Barta bounds for the 2pσ level of NeLi¹²⁺ at R = 0.8

An electron in ℝ³ has H = −½Δ − 10/r_A − 3/r_B in atomic units, with A and B fixed 0.8 apart. With ξ = (r_A+r_B)/0.8 and η = (r_B−r_A)/0.8, 2pσ is f(ξ)g(η), where f has no node and g has one node. We enclose its energy E without any integral.

Bounds are rounded outwards (lower ones down, upper ones up). Gaps come from the printed bounds.

For E = −(25/8)p², 2r_Ar_B(H−E) acts on fg as the sum of
X = −(ξ²−1)∂² − 2ξ∂ + p²(ξ²−1) − 10.4ξ and Y = −(1−η²)∂² + 2η∂ + p²(1−η²) − 5.6η.
X's lowest eigenvalue α and Y's second β grow with p and cancel at 2pσ, so α + β ≥ 0 at some p proves E ≥ −(25/8)p². Barta's inequality, applied between the nodes, keeps them within the ranges of Xf/f and Yg/g for trial functions with the right numbers of nodes. These ratios have poles unless Xf and Yg vanish at the nodes.

From below, take p = 2.459, t = (ξ−1)/(ξ+1) in [0,1), and f = (ξ+1)^(1.115) e^(−2.459ξ)h(t). Then Xf/f has the term (4.918×2.115 − 10.4)ξ ≥ 0.00157, and the rest is −6.5986 − 1.2432t − [t(1−t)²h″ + (1 − 9.606t − 1.23t²)h′]/h. Put h = exp(∫v dt) with v = 0.127. That makes the rest
−6.7256 − 0.0394t + 0.1885t² − 0.0161t³,
whose turning and end values are −6.7256 at t = 0, −6.7276 at 0.11 and −6.5926 at 1. Adding the ξ term's 0.00157, α ≥ −6.727.
Put g = (η−0.766)exp(∫v dη) with v = ℓ + (η−0.766)(0.665 − 0.432η), where ℓ ≈ 1.8536 has the least degree that makes Yg vanish at 0.766. Then Yg/g = 6.0467 − 5.6η − 6.0467η² − (1−η²)(2.8029 + 1.8135η − 0.1696η² − 0.8605η³ + 0.1866η⁴) + 2η(1.3442 + 0.9959η − 0.432η²) − (−3.5098 − 4.5713η − 1.33η² + 0.864η³), the last bracket coming from differentiating the factor (η−0.766). That is
6.7536 − 0.1538η + 0.2476η² + 0.9460η³ − 0.3562η⁴ − 0.8605η⁵ + 0.1866η⁶,
whose turning and end values are 6.8999 at η = −1, 6.7334 at −0.76, 6.7967 at −0.34, 6.7388 at 0.17, 6.8949 at 0.78 and 6.7633 at 1. So β ≥ 6.733, α + β ≥ 0.006, and E ≥ −(25/8)(2.459)² ≥ −18.90. Here and below, coefficients are shown rounded, but each step and value uses the exact ones.

From above, take p = 2.43, and f = (ξ+1)^(1.13) e^(−2.43ξ)h(t). Then Xf/f has the term (4.86×2.13 − 10.4)ξ ≤ −0.0482, and the rest is −6.6218 − 1.2769t − [t(1−t)²h″ + (1 − 9.46t − 1.26t²)h′]/h. Put h = exp(∫v dt) with v = 0.12. That makes the rest
−6.7418 − 0.1561t + 0.18t² − 0.0144t³,
whose turning and end values are −6.7418 at t = 0, −6.7769 at 0.46 and −6.7323 at 1. Adding the ξ term's −0.0482, α ≤ −6.780.
Put g = (η−0.76)exp(∫v dη) with v = ℓ + (η−0.76)(0.63 − 0.4η), where ℓ ≈ 1.7992 has the least degree that makes Yg vanish at 0.76. Then Yg/g = 5.9049 − 5.6η − 5.9049η² − (1−η²)(2.6776 + 1.6666η − 0.1840η² − 0.7472η³ + 0.16η⁴) + 2η(1.3204 + 0.934η − 0.4η²) − (−3.4748 − 4.3985η − 1.26η² + 0.8η³)
= 6.7022 − 0.2272η + 0.0847η² + 0.8138η³ − 0.3440η⁴ − 0.7472η⁵ + 0.16η⁶,
whose turning and end values are 6.7635 at η = −1, 6.6668 at −0.82, 6.7563 at −0.34, 6.6589 at 0.32, 6.6778 at 0.64 and 6.4422 at 1. So β ≤ 6.764, α + β ≤ −0.016, and E ≤ −(25/8)(2.43)² ≤ −18.45.

At p = 2.459, α's floor −6.727 becomes −7.85 without the coefficient 0.127. At p = 2.459, β's floor 6.733 becomes 4.51 with the node 0.766 at 0.716, 5.80 with the node 0.766 at 0.816, 4.55 without the coefficient 0.665 and 5.37 without the coefficient −0.432. Without (ξ+1)^(1.115), Xf/f would fall like −5.482ξ and give no bound.

Tuning p, the nodes and the polynomials in the two exponents, of the listed degrees in t and η, gives these bounds on E. It starts from a fit to the finite-difference results below. The slack is how far the floors lie under α and β at the true p.
degrees | lower | upper | gap/(−E) | slack under α, β | time
0, 1 | −39.5 | −16.4 | 123% | 1, 3 | 30 ms
0, 2 | −22.6 | −17.5 | 27% | 1, 0.6 | 70 ms
1, 3 | −18.87 | −18.60 | 1.4% | 0.001, 0.04 | 80 ms
1, 4 | −18.87 | −18.62 | 1.3% | 0.001, 0.04 | 80 ms
2, 5 | −18.798 | −18.743 | 0.29% | 0.0001, 0.01 | 80 ms
3, 7 | −18.7732 | −18.7663 | 0.037% | <10⁻⁶, 0.002 | 0.1 s
4, 9 | −18.76940 | −18.76902 | 0.0020% | <10⁻⁶, 7×10⁻⁵ | 0.1 s

Finite differences, uncertified, give E ≈ −18.7692 and α = −β ≈ −6.750, with g vanishing at η ≈ 0.765.